Four spins coupled to three boson modes

X and Z are Pauli matrices, a string is a product of them, and a₁, a₂ and a₃ annihilate bosons. Enclose the lowest eigenvalue E₀ of
  (a) H = −4X₁ − 2X₂ − 4X₃ − 2X₄ + 2a₁†a₁ + (a₁ + a₁†)(Z₁ + Z₂ + 2Z₃ + Z₄) + a₂†a₂ + (a₂ + a₂†)(Z₁ + Z₃) + 2a₃†a₃ + (a₃ + a₃†)(Z₁ + Z₃ + Z₄)
  (b) H = −3X₁ − 3X₂ − 3X₃ − 2X₄ + a₁†a₁ + (a₁ + a₁†)(Z₁ + 2Z₂ + Z₃ + Z₄) + a₂†a₂ + (a₂ + a₂†)(2Z₁ − Z₃) + 4a₃†a₃ + (a₃ + a₃†)(Z₁ + 2Z₃ + 2Z₄)
  (c) H = −2X₁ − 4X₂ − X₃ − X₄ + 4a₁†a₁ + (a₁ + a₁†)(Z₁ + 2Z₂ + Z₃ + Z₄) + a₂†a₂ + (a₂ + a₂†)(Z₁ + 2Z₃) + a₃†a₃ + (a₃ + a₃†)(Z₁ + 2Z₃ − Z₄)

Bounds are rounded outwards (lower ones down, upper ones up). Percentages come from the rounded numbers as printed.

(a) A mode of frequency ω that couples to a spin operator Q has ωa†a + (a + a†)Q = ω(a + Q/ω)†(a + Q/ω) − Q²/ω. The first term is nonnegative, and is dropped. Here Q²/ω is
  (Z₁ + Z₂ + 2Z₃ + Z₄)²/2 = 7/2 + Z₁Z₂ + 2Z₁Z₃ + Z₁Z₄ + 2Z₂Z₃ + Z₂Z₄ + 2Z₃Z₄, for a₁
  (Z₁ + Z₃)²/1 = 2 + 2Z₁Z₃, for a₂
  (Z₁ + Z₃ + Z₄)²/2 = 3/2 + Z₁Z₃ + Z₁Z₄ + Z₃Z₄, for a₃
so H ≥ −7 + K, with K = −4X₁ − 2X₂ − 4X₃ − 2X₄ − Z₁Z₂ − 5Z₁Z₃ − 2Z₁Z₄ − 2Z₂Z₃ − Z₂Z₄ − 3Z₃Z₄. On any set of mutually anticommuting strings P, Σ⟨P⟩² ≤ 1, because the operator Σ⟨P⟩P has the mean Σ⟨P⟩² and squares to that same number. These inequalities can be added with weights. The weighted sets
  3 × {X₁, Z₁Z₂}
  11 × {X₁, Z₁Z₃}
  4 × {X₃, Z₁Z₃}
  5 × {X₂, Z₂Z₃}
  1 × {X₃, Z₂Z₃}
  6 × {X₄, Z₁Z₄}
  2 × {X₂, Z₂Z₄}
  1 × {X₄, Z₂Z₄}
  9 × {X₃, Z₃Z₄}
add up to 14⟨X₁⟩² + 7⟨X₂⟩² + 14⟨X₃⟩² + 7⟨X₄⟩² + 3⟨Z₁Z₂⟩² + 15⟨Z₁Z₃⟩² + 6⟨Z₁Z₄⟩² + 6⟨Z₂Z₃⟩² + 3⟨Z₂Z₄⟩² + 9⟨Z₃Z₄⟩² ≤ 42. By Cauchy–Schwarz, with each squared coupling divided by its coefficient in that sum,
  ⟨K⟩² ≤ 42·(16/14 + 4/7 + 16/14 + 4/7 + 1/3 + 25/15 + 4/6 + 4/6 + 1/3 + 9/9) = 340,
so E₀ ≥ −7 − 2√85 ≥ −25.4391.

For an upper bound, give the spins (⟨Z⟩, ⟨X⟩) = (−0.96, 0.28), (−0.96, 0.28), (−0.96, 0.28), (−0.96, 0.28), so that ⟨Q⟩ is −4.8 for a₁, −1.92 for a₂ and −2.88 for a₃. A coherent state with a = −⟨Q⟩/ω adds −⟨Q⟩²/ω, and ⟨H⟩ = −4·0.28 − 2·0.28 − 4·0.28 − 2·0.28 − 0.5·23.04 − 3.6864 − 0.5·8.2944 = −22.7136.

Hence −25.4391 ≤ E₀ ≤ −22.7136, a gap of 12% of the trial energy's depth below the mean over all spin states with no bosons (at 0).

(b) Here Q²/ω is
  (Z₁ + 2Z₂ + Z₃ + Z₄)²/1 = 7 + 4Z₁Z₂ + 2Z₁Z₃ + 2Z₁Z₄ + 4Z₂Z₃ + 4Z₂Z₄ + 2Z₃Z₄, for a₁
  (2Z₁ − Z₃)²/1 = 5 − 4Z₁Z₃, for a₂
  (Z₁ + 2Z₃ + 2Z₄)²/4 = 9/4 + Z₁Z₃ + Z₁Z₄ + 2Z₃Z₄, for a₃
so H ≥ −57/4 + K, with K = −3X₁ − 3X₂ − 3X₃ − 2X₄ − 4Z₁Z₂ + Z₁Z₃ − 3Z₁Z₄ − 4Z₂Z₃ − 4Z₂Z₄ − 4Z₃Z₄. The weighted sets
  4 × {X₁, Z₁Z₂}
  1 × {X₁, Z₁Z₃}
  3 × {X₂, Z₂Z₃}
  1 × {X₃, Z₂Z₃}
  3 × {X₄, Z₁Z₄}
  3 × {X₂, Z₂Z₄}
  1 × {X₄, Z₂Z₄}
  4 × {X₃, Z₃Z₄}
add up to 5⟨X₁⟩² + 6⟨X₂⟩² + 5⟨X₃⟩² + 4⟨X₄⟩² + 4⟨Z₁Z₂⟩² + ⟨Z₁Z₃⟩² + 3⟨Z₁Z₄⟩² + 4⟨Z₂Z₃⟩² + 4⟨Z₂Z₄⟩² + 4⟨Z₃Z₄⟩² ≤ 20. By Cauchy–Schwarz,
  ⟨K⟩² ≤ 20·(9/5 + 9/6 + 9/5 + 4/4 + 16/4 + 1 + 9/3 + 16/4 + 16/4 + 16/4) = 522,
so E₀ ≥ −57/4 − 3√58 ≥ −37.0974.

For an upper bound, give the spins (⟨Z⟩, ⟨X⟩) = (0.96, 0.28), (0.96, 0.28), (0.96, 0.28), (1, 0), so that ⟨Q⟩ is 4.84 for a₁, 0.96 for a₂ and 4.88 for a₃. Then ⟨H⟩ = −3·0.28 − 3·0.28 − 3·0.28 − 23.4256 − 0.9216 − 0.25·23.8144 = −32.8208.

Hence −37.0974 ≤ E₀ ≤ −32.8208, a gap of 13% of the trial energy's depth below the mean over all spin states with no bosons (at 0).

(c) Here Q²/ω is
  (Z₁ + 2Z₂ + Z₃ + Z₄)²/4 = 7/4 + Z₁Z₂ + (1/2)Z₁Z₃ + (1/2)Z₁Z₄ + Z₂Z₃ + Z₂Z₄ + (1/2)Z₃Z₄, for a₁
  (Z₁ + 2Z₃)²/1 = 5 + 4Z₁Z₃, for a₂
  (Z₁ + 2Z₃ − Z₄)²/1 = 6 + 4Z₁Z₃ − 2Z₁Z₄ − 4Z₃Z₄, for a₃
so H ≥ −51/4 + K, with K = −2X₁ − 4X₂ − X₃ − X₄ − Z₁Z₂ − (17/2)Z₁Z₃ + (3/2)Z₁Z₄ − Z₂Z₃ − Z₂Z₄ + (7/2)Z₃Z₄. The weighted sets
  1 × {X₂, Z₁Z₂}
  4 × {X₁, Z₁Z₃}
  1 × {X₃, Z₁Z₃}
  1 × {X₂, Z₂Z₃}
  1 × {X₄, Z₁Z₄}
  1 × {X₂, Z₂Z₄}
  1 × {X₃, Z₃Z₄}
  1 × {X₄, Z₃Z₄}
add up to 4⟨X₁⟩² + 3⟨X₂⟩² + 2⟨X₃⟩² + 2⟨X₄⟩² + ⟨Z₁Z₂⟩² + 5⟨Z₁Z₃⟩² + ⟨Z₁Z₄⟩² + ⟨Z₂Z₃⟩² + ⟨Z₂Z₄⟩² + 2⟨Z₃Z₄⟩² ≤ 11. By Cauchy–Schwarz,
  ⟨K⟩² ≤ 11·(4/4 + 16/3 + 1/2 + 1/2 + 1 + (289/4)/5 + (9/4)/1 + 1 + 1 + (49/4)/2) = 43769/120,
so E₀ ≥ −31.8483.

For an upper bound, give the spins (⟨Z⟩, ⟨X⟩) = (−1, 0), (−0.28, 0.96), (−1, 0), (1, 0), so that ⟨Q⟩ is −1.56 for a₁, −3 for a₂ and −4 for a₃. Then ⟨H⟩ = −4·0.96 − 0.25·2.4336 − 9 − 16 = −29.4484.

Hence −31.8483 ≤ E₀ ≤ −29.4484, a gap of 8.1% of the trial energy's depth below the mean over all spin states with no bosons (at 0).